Ising model on the NbO net: how to share the energy among clusters

The infinite NbO net consists of the integer points (x, y, z) with one or two odd coordinates, with metric R² = x² + y² + z². Each site has a spin σ = ±1, and H = Σ J σᵢσⱼ, counting each pair once, with couplings labelled by symmetry class.

class | R² | example | pairs per site
1 | 1 | (1,0,0) to (1,1,0) | 2
2 | 2 | (1,0,0) to (0,1,0) | 4
3 | 3 | (1,1,0) to (0,0,1) | 4

Bound the ground-state energy per site, E₀, for (J₁, J₂, J₃) = (4, 2, 1), (3, 1, −1) and (6, 3, 1).

With spatial averages C = ⟨σᵢσⱼ⟩, the energy per site is E = 2J₁C₁ + 4J₂C₂ + 4J₃C₃. If a cluster's energy ε averages to E over its symmetry images, then E₀ ≥ min ε. Equal shares divide each coefficient by the number of such terms in the cluster. Optimized shares, from a linear program, move weight between terms that are congruent under the lattice's symmetries. Consistent marginals also allow differences of congruent products that are not in H, which average to zero too. Every bound is checked exactly on all states. The clusters need not be nested, and a site's letter also stands for its value.

sites | cluster | terms in C₁, C₂, C₃ | states up to symmetry
6 | a (1,0,0), b (0,1,0), c (1,1,0), d (0,0,1), e (1,0,1), f (0,1,1) | 6, 6, 3 | 13
7 | a (1,0,−1), b (0,−1,0), c (2,−1,0), d (1,0,0), e (0,1,0), f (2,1,0), g (1,0,1) | 2, 4, 8 | 42
9 | a (0,0,−1), b (1,0,−1), c (0,−1,0), d (1,−1,0), e (1,0,0), f (0,1,0), g (1,1,0), k (0,0,1), l (1,0,1) | 8, 12, 8 | 110
12 | a (0,0,−1), b (1,0,−1), c (2,0,−1), d (0,−1,0), e (1,−1,0), f (2,−1,0), g (0,1,0), k (1,1,0), l (2,1,0), m (0,0,1), o (1,0,1), p (2,0,1) | 8, 12, 16 | 378
14 | a (−1,0,−1), b (0,0,−1), c (1,0,−1), d (−1,−1,0), e (0,−1,0), f (1,−1,0), g (−1,0,0), k (1,0,0), l (−1,1,0), m (0,1,0), o (1,1,0), p (−1,0,1), r (0,0,1), s (1,0,1) | 16, 20, 16 | 1422

The 6-site cluster can be checked by hand. The table below lists its states up to symmetry and a flip of all spins, with their sums of the terms in C₁, C₂, C₃, and their energies.
For (4, 2, 1), equal shares for (C₁, C₂, C₃) are (4/3, 4/3, 4/3), which gives ε₁ ≥ −4.
For (3, 1, −1), equal shares are (1, 2/3, −4/3), which gives ε₂ ≥ −22/3.
For (6, 3, 1), equal shares are (2, 2, 4/3), which gives ε₃ ≥ −20/3.

abcdef | sums of its terms | 3ε₁ | 3ε₂ | 3ε₃
++++++ | 6, 6, 3 | 60 | 18 | 84
+++++− | 2, 2, 1 | 20 | 6 | 28
++++−− | −2, 2, −1 | −4 | 2 | −4
+++−+− | 2, −2, −1 | −4 | 6 | −4
+++−−− | 2, −2, −3 | −12 | 14 | −12
++−+−− | −6, 6, −3 | −12 | 6 | −12
++−−++ | −2, −2, 3 | −4 | −22 | −12
++−−+− | −2, −2, 1 | −12 | −14 | −20

For (4, 2, 1), take σ = −1 only where x + y + z ≡ 0 mod 2 (6-site cell). Its moments (C₁, C₂, C₃) are (−1, 1, −1), so E₀ ≤ −4. The table gives a lowest state of each cluster under equal shares, and its lower bounds. Gaps, in brackets, are relative to the ordering energy (a uniformly random configuration’s energy minus this one’s), 4. Consistent marginals gain nothing over optimized shares on these clusters. An entry “same” repeats the bound to its left.

sites | lowest state | equal | optimized
6 | +++−−− | −4 | same
7 | +++−+++ | −12 (200%) | same
9 | ++−−+−−++ | −16/3 (33%) | −4
12 | +−+−+−−+−+−+ | −12 (200%) | same
14 | +++−+−−−−+−+++ | −24/5 (20%) | −4

So E₀ = −4. On 9 sites equal shares pick ++−−+−−++, which, averaged over the cluster's symmetries, gives ⟨ae⟩ = 0 but ⟨bd⟩ = −1, although these are congruent.

For (3, 1, −1), take σ = +1 only where y + z ≡ 0 mod 2 (3-site cell). Its moments are (−1/3, −1/3, 1), so E₀ ≤ −22/3. Gaps, in brackets, are relative to the ordering energy, 22/3. Consistent marginals gain nothing over optimized shares on these clusters.

sites | lowest state | equal | optimized
6 | ++−−++ | −22/3 | same
7 | +++−+++ | −14 (91%) | same
9 | +−−++−++− | −29/3 (32%) | −22/3
12 | +−+−+−−+−+−+ | −14 (91%) | same
14 | +−+−+−++−+−+−+ | −47/5 (28%) | −22/3

So E₀ = −22/3.

For (6, 3, 1), take σ = −1 only at (1,0,0), (0,1,0), (1,0,1), with periods (2,0,0), (0,2,0), (0,0,2) (6-site cell). Its moments are (−1/3, −1/3, 1/3), so E₀ ≤ −20/3. Gaps, in brackets, are relative to the ordering energy, 20/3. Consistent marginals gain nothing over optimized shares on these clusters.

sites | lowest state | equal | optimized
6 | ++−−+− | −20/3 | same
7 | +++−+++ | −20 (200%) | same
9 | +−−++−++− | −10 (50%) | −20/3
12 | +−+−+−−+−+−+ | −20 (200%) | same
14 | +−+−+−++−+−+−+ | −46/5 (38%) | −20/3

So E₀ = −20/3.

The linear programs for the two largest clusters took 0.1 s on 12 sites and 0.7 s on 14 sites.